A one-dimensional cluster ABCD with contact forces

The real line holds one particle A of mass 1, one particle B of mass 1, one particle C of mass 2 and one particle D of mass 1. H = Σpᵢ²/2mᵢ + Σgᵢⱼδ(xᵢ − xⱼ) over six pairs (ħ = 1), where g(AB) = −1, g(AC) = −4, g(AD) = 1, g(BC) = −1, g(BD) = −4 and g(CD) = 0. Is ABCD stable, and where is the bottom E of its spectrum?

Decimal bounds, including those on the margin of stability, are rounded outwards (lower ones down, upper ones up). Percentages come from the printed bounds.

A pair of reduced mass μ has the cusp exp(−κ|x|), with κ = −μg: κ(AB) = 1 × 1/2 = 1/2, κ(AC) = 4 × 2/3 = 8/3, κ(AD) = −1 × 1/2 = −1/2, κ(BC) = 1 × 2/3 = 2/3, κ(BD) = 4 × 1/2 = 2 and κ(CD) = 0 × 2/3 = 0. So AB is bound at −½ × 1/2 × 1 = −1/4, AC is bound at −½ × 8/3 × 4 = −16/3, BC is bound at −½ × 2/3 × 1 = −1/3 and BD is bound at −½ × 2 × 4 = −4.

Hall–Post: the internal kinetic energy is the sum of the pairs' relative ones with weights (mᵢ + mⱼ)/5, and each weight divides that pair's energy. Dropping the AD repulsion leaves E ≥ −(1/4)/(2/5) − (16/3)/(3/5) − (1/3)/(3/5) − 4/(2/5) = −1445/72 ≥ −20.0695.

Barta: E is at least the least Hψ/ψ of any positive ψ. The product ψ of the six cusps cancels every δ, and decays in each gap at the rate a = Σκ of the pairs spanning it. With vᵢ = −∂ᵢ ln ψ/mᵢ, the twelve orderings up to reflection have
ordering | a | v | Hψ/ψ = −Σ½mv² | probability, rounded to sum to 1
ABCD | 8/3, 29/6, 3/2 | −8/3, −13/6, 5/3, 3/2 | −353/36 | 0.0412
ABDC | 8/3, 29/6, 10/3 | −8/3, −13/6, 3/2, 5/3 | −353/36 | 0.0185
ACBD | 8/3, 2/3, 3/2 | −8/3, 1, −5/6, 3/2 | −217/36 | 0.2983
ACDB | 8/3, 2/3, 19/6 | −8/3, 1, −5/2, 19/6 | −457/36 | 0.1413
ADBC | 8/3, 31/6, 10/3 | −8/3, −5/2, 11/6, 5/3 | −401/36 | 0.0173
ADCB | 8/3, 31/6, 19/6 | −8/3, −5/2, 1, 19/6 | −457/36 | 0.0182
BACD | 19/6, 29/6, 3/2 | −19/6, −5/3, 5/3, 3/2 | −371/36 | 0.0347
BADC | 19/6, 29/6, 10/3 | −19/6, −5/3, 3/2, 5/3 | −371/36 | 0.0156
BCAD | 19/6, 31/6, 3/2 | −19/6, −1, 11/3, 3/2 | −499/36 | 0.0324
BDAC | 19/6, 2/3, 10/3 | −19/6, 5/2, −8/3, 5/3 | −521/36 | 0.1130
CABD | 10/3, 2/3, 3/2 | −5/3, 8/3, −5/6, 3/2 | −281/36 | 0.2387
CBAD | 10/3, 31/6, 3/2 | −5/3, −11/6, 11/3, 3/2 | −443/36 | 0.0308
The least value, in BDAC, proves E ≥ −521/36 ≥ −14.4723. The probabilities go as 1/Πa, and averaging with their unrounded values gives E ≤ −69941/7404 ≤ −9.4463.

The v need not be a gradient. Squaring ∂ᵢ + mᵢvᵢ proves E ≥ −max Σ½mv² whenever the separation speeds of two neighbours, before and after their exchange, add up to at least −2g: 2 for AB, 8 for AC, −2 for AD, 2 for BC, 8 for BD and 0 for CD. The optimum rounds to this, with v reversed and negated in mirror images.
ordering | v | Σ½mv²
ABCD | −2.97, −1.91, 1.71, 1.45 | 10.20985
ABDC | −2.49, −2.46, 1.47, 1.73 | 10.1992
ACBD | −3.33, 0.74, −0.88, 2.73 | 10.2057
ACDB | −2.87, 1.07, −1.82, 2.57 | 10.222
ADBC | −2.62, −2.32, 1.75, 1.6 | 10.21465
ADCB | −2.46, −2.09, 0.8, 2.95 | 10.2011
BACD | −2.89, −1.95, 1.87, 1.1 | 10.1792
BADC | −3.31, −1.34, 1.04, 1.81 | 10.19275
BCAD | −2.63, −0.84, 3.34, 0.97 | 10.2123
BDAC | −2.42, 1.86, −2.52, 1.54 | 10.2048
CABD | −1.96, 1.97, −0.89, 2.83 | 10.18255
CBAD | −1.61, −1.4, 3.46, 1.16 | 10.2307
In ACDB, for instance, AC has 3.94 + 4.06 = 8 with CADB, CD has −2.89 + 2.89 = 0 with ADCB and DB has 4.39 + 3.61 = 8 with ACBD. Hence E ≥ −10.2307.

For an upper bound, let the rate in a gap depend freely on the two groups that it separates: a = 2.9 for A–BCD, 2.9 for B–ACD, 3.5 for C–ABD, 2.1 for D–ABC, 5 for AB–CD, 1.1 for AC–BD and 5.1 for AD–BC.
ordering | probability, rounded to sum to 1 | v | Σ½mv² | contacts Σga
ABCD | 0.0485 | −2.9, −2.1, 1.45, 2.1 | 10.72 | −2.9 − 5 = −7.9
ABDC | 0.0291 | −2.9, −2.1, 1.5, 1.75 | 10.60 | −2.9 − 20 = −22.9
ACBD | 0.2204 | −2.9, 0.9, −1, 2.1 | 7.720 | −11.6 − 1.1 − 8.4 = −21.1
ACDB | 0.1596 | −2.9, 0.9, −1.8, 2.9 | 10.84 | −11.6 − 11.6 = −23.2
ADBC | 0.0285 | −2.9, −2.2, 1.6, 1.75 | 10.97 | 2.9 − 20.4 − 3.5 = −21
ADCB | 0.0344 | −2.9, −2.2, 1.1, 2.9 | 12.04 | 2.9 − 2.9 = 0
BACD | 0.0485 | −2.9, −2.1, 1.45, 2.1 | 10.72 | −2.9 − 20 = −22.9
BADC | 0.0291 | −2.9, −2.1, 1.5, 1.75 | 10.60 | −2.9 + 5 = 2.1
BCAD | 0.0476 | −2.9, −1.1, 3, 2.1 | 12.12 | −2.9 − 20.4 + 2.1 = −21.2
BDAC | 0.1323 | −2.9, 1.8, −2.4, 1.75 | 11.77 | −11.6 + 1.1 − 14 = −24.5
CABD | 0.1826 | −1.75, 2.4, −1, 2.1 | 8.648 | −14 − 1.1 − 8.4 = −23.5
CBAD | 0.0394 | −1.75, −1.6, 3, 2.1 | 11.05 | −3.5 − 5.1 + 2.1 = −6.5
The unrounded entries give E ≤ −9.8855, and sums of 3, 8 and 24 such functions give −9.9344, −9.9715 and −9.9832 (1.1 s).

Against E ≤ −9.9832, relative gaps are 101% for Hall–Post, 45% for Barta and 2.2% for the unrounded v, whose bound is −10.2054 (30 ms). Dropping the AD repulsion lowers that to −10.879. Uncertified, the optimum's multipliers (and the trial state) give probability 0.164 (0.195) to ACBD, 0.139 (0.169) to CABD and 0.175 (0.162) to ACDB, the trial state's three likeliest orderings, while ⟨δ⟩ is 1.04 (0.92) for AB, 2.72 (2.69) for AC, 0.46 (0.63) for AD, 1.15 (1.02) for BC, 1.95 (1.96) for BD and 0.58 (0.74) for CD.

The same bound on the fragments gives thresholds of −28/3 for AC + BD, at least −6.5278 for D + ABC, at least −5.3334 for B + ACD, at least −4.4758 for A + BCD, at least −4.0363 for C + ABD, −1/3 for AD + BC and −1/4 for AB + CD. So ABCD is stable, by at least 0.6498 and at most 0.8721, against AC + BD.